Effective mass along ∇x from the ground state's density, in a body-centred tetragonal lattice with space group I4̄2m

In the infinite continuum, H = −∇² + (∇²√ρ)/√ρ has ground state √ρ, where

ρ = 1 + 0.1 C₁ + 0.8 C₂
C₁ = cos x cos z + cos y cos z
C₂ = sin x sin y sin 2z

The coordinates are the phases of the reciprocal basis vectors, in which ∇² = ∂x² + ∂y² + 0.75∂z². For small k along ∇x the lowest band is φ|k|². Bound φ = m/m*, which is also a mean-field condensate's superfluid fraction at this density.

Bounds are rounded outwards (lower ones down, upper ones up). Percentages come from the printed numbers.

For periodic u, the state √ρ exp(iκ(x + u)) has energy κ²J, where J = ⟨ρ|∇(x + u)|²⟩ is a mean over the cell. The best u is exact to order κ², so φ = min J. Subdividing the cell proves 0.19 ≤ ρ ≤ 1.81, so φ ≥ 0.19. By Cauchy–Schwarz, any conserved current also gives a lower bound. A uniform one gives φ ≥ 1/⟨1/ρ⟩ ≥ 0.88, and straight streamlines (Leggett) the mean of each line's harmonic mean, φ ≥ 0.90. At fixed x, ρ averages to 1, so no u(x) improves on φ ≤ 1.

Any u has a residual r = ∇·ρ∇(x + u), and correcting it would lower J by exactly ⟨r (−∇·ρ∇)⁻¹ r⟩. Replacing ρ there by its extremes puts the minimum between J − R/0.19 and J − R/1.81, where R = ⟨r (−∇²)⁻¹ r⟩. These 15 waves are needed, with −∇²f = tf:

wave | t | mean square
f₁ = sin x cos z | 1.75 | 1/4
f₂ = cos x sin y sin 2z | 5 | 1/8
f₃ = sin y sin z | 1.75 | 1/4
f₄ = sin x cos y | 2 | 1/4
f₅ = sin 2x | 4 | 1/2
f₆ = sin x cos y cos 2z | 5 | 1/8
f₇ = cos 2x sin y sin z | 5.75 | 1/8
f₈ = cos x sin 2y sin z | 5.75 | 1/8
f₉ = sin 2x cos 2z | 7 | 1/4
f₁₀ = sin y sin 3z | 7.75 | 1/4
f₁₁ = sin 2x cos 2y | 8 | 1/4
f₁₂ = cos 2x sin y sin 3z | 11.75 | 1/8
f₁₃ = cos x sin 2y sin 3z | 11.75 | 1/8
f₁₄ = sin 2x cos 4z | 16 | 1/4
f₁₅ = sin 2x cos 2y cos 4z | 20 | 1/8

∇x·∇C₁ = −f₁ and ∇x·∇C₂ = f₂. So u = 0 has r = −0.1 f₁ + 0.8 f₂ and R = 0.1²×(1/4)/1.75 + 0.8²×(1/8)/5 ≈ 0.01743, giving 0.908 ≤ φ ≤ 0.991. Next vary u in f₁ and f₂.

−∇·(C₁∇f₁) = (1/2) f₄ + (1/2) f₅ + (5/4) f₆ + (7/8) f₉
−∇·(C₂∇f₁) = −(3/16) f₃ − (5/16) f₇ + (9/16) f₁₀ − (17/16) f₁₂
−∇·(C₁∇f₂) = (5/8) f₃ + (9/8) f₇ + (9/8) f₈ + (11/8) f₁₀ + (15/8) f₁₂ + (15/8) f₁₃
−∇·(C₂∇f₂) = (1/4) f₅ − (1/2) f₁₁ − f₁₄ + (5/4) f₁₅

With coefficients c₁ and c₂, J = 1 + 0.05 c₁ − 0.2 c₂ + 0.4375 c₁² + 0.625 c₂². Near its minimum, u = −0.06 f₁ + 0.16 f₂ has J ≈ 0.98258 and
r = 0.005 f₁ − 0.019 f₃ + 0.003 f₄ − 0.029 f₅ + 0.0075 f₆ − 0.033 f₇ − 0.018 f₈ + 0.00525 f₉ + 0.005 f₁₀ + 0.064 f₁₁ − 0.081 f₁₂ − 0.03 f₁₃ + 0.128 f₁₄ − 0.16 f₁₅.
Then R ≈ 0.000819 (its largest parts being 31% from f₁₄, 20% from f₁₅ and 16% from f₁₁), so 0.9782 ≤ φ ≤ 0.9822. The best u has the symmetry of ∇x·∇ρ, and all such waves up to a cutoff give:

symmetrized waves in u | J ≤ | φ ≥ | φ ≤ | width/(1 − φ) | time
6 with t ≤ 5 | 0.9825 | 0.9788 | 0.9821 | 18% | 0.8 ms
14 with t ≤ 7.75 | 0.9824 | 0.9790 | 0.9821 | 17% | 5 ms
33 with t ≤ 13.75 | 0.9822 | 0.9797 | 0.9819 | 12% | 0.9 ms
75 with t ≤ 23.75 | 0.98166 | 0.98144 | 0.98164 | 1.1% | 1 ms
167 with t ≤ 43 | 0.981610 | 0.981571 | 0.981606 | 0.19% | 6 ms
371 with t ≤ 71.75 | 0.9816000 | 0.9815959 | 0.9815995 | 0.020% | 11 ms

So 1.0187454 ≤ m*/m ≤ 1.0187492. Second order in ρ − 1 gives 1 − 0.01743, which is provably too high, by about 5.3% of 1 − φ. Along ∇z, φ lies in [0.9455, 0.9456], so that direction is heavier.

Changing the modulation gives:

ρ | second order | certified φ
1 + 0.05 C₁ + 0.4 C₂ | 0.9956 | [0.9955, 0.9956]
1 + 0.8 C₂ | 0.9840 | [0.9831, 0.9832]
1 + 0.1 C₁ | 0.9986 | [0.9985, 0.9986]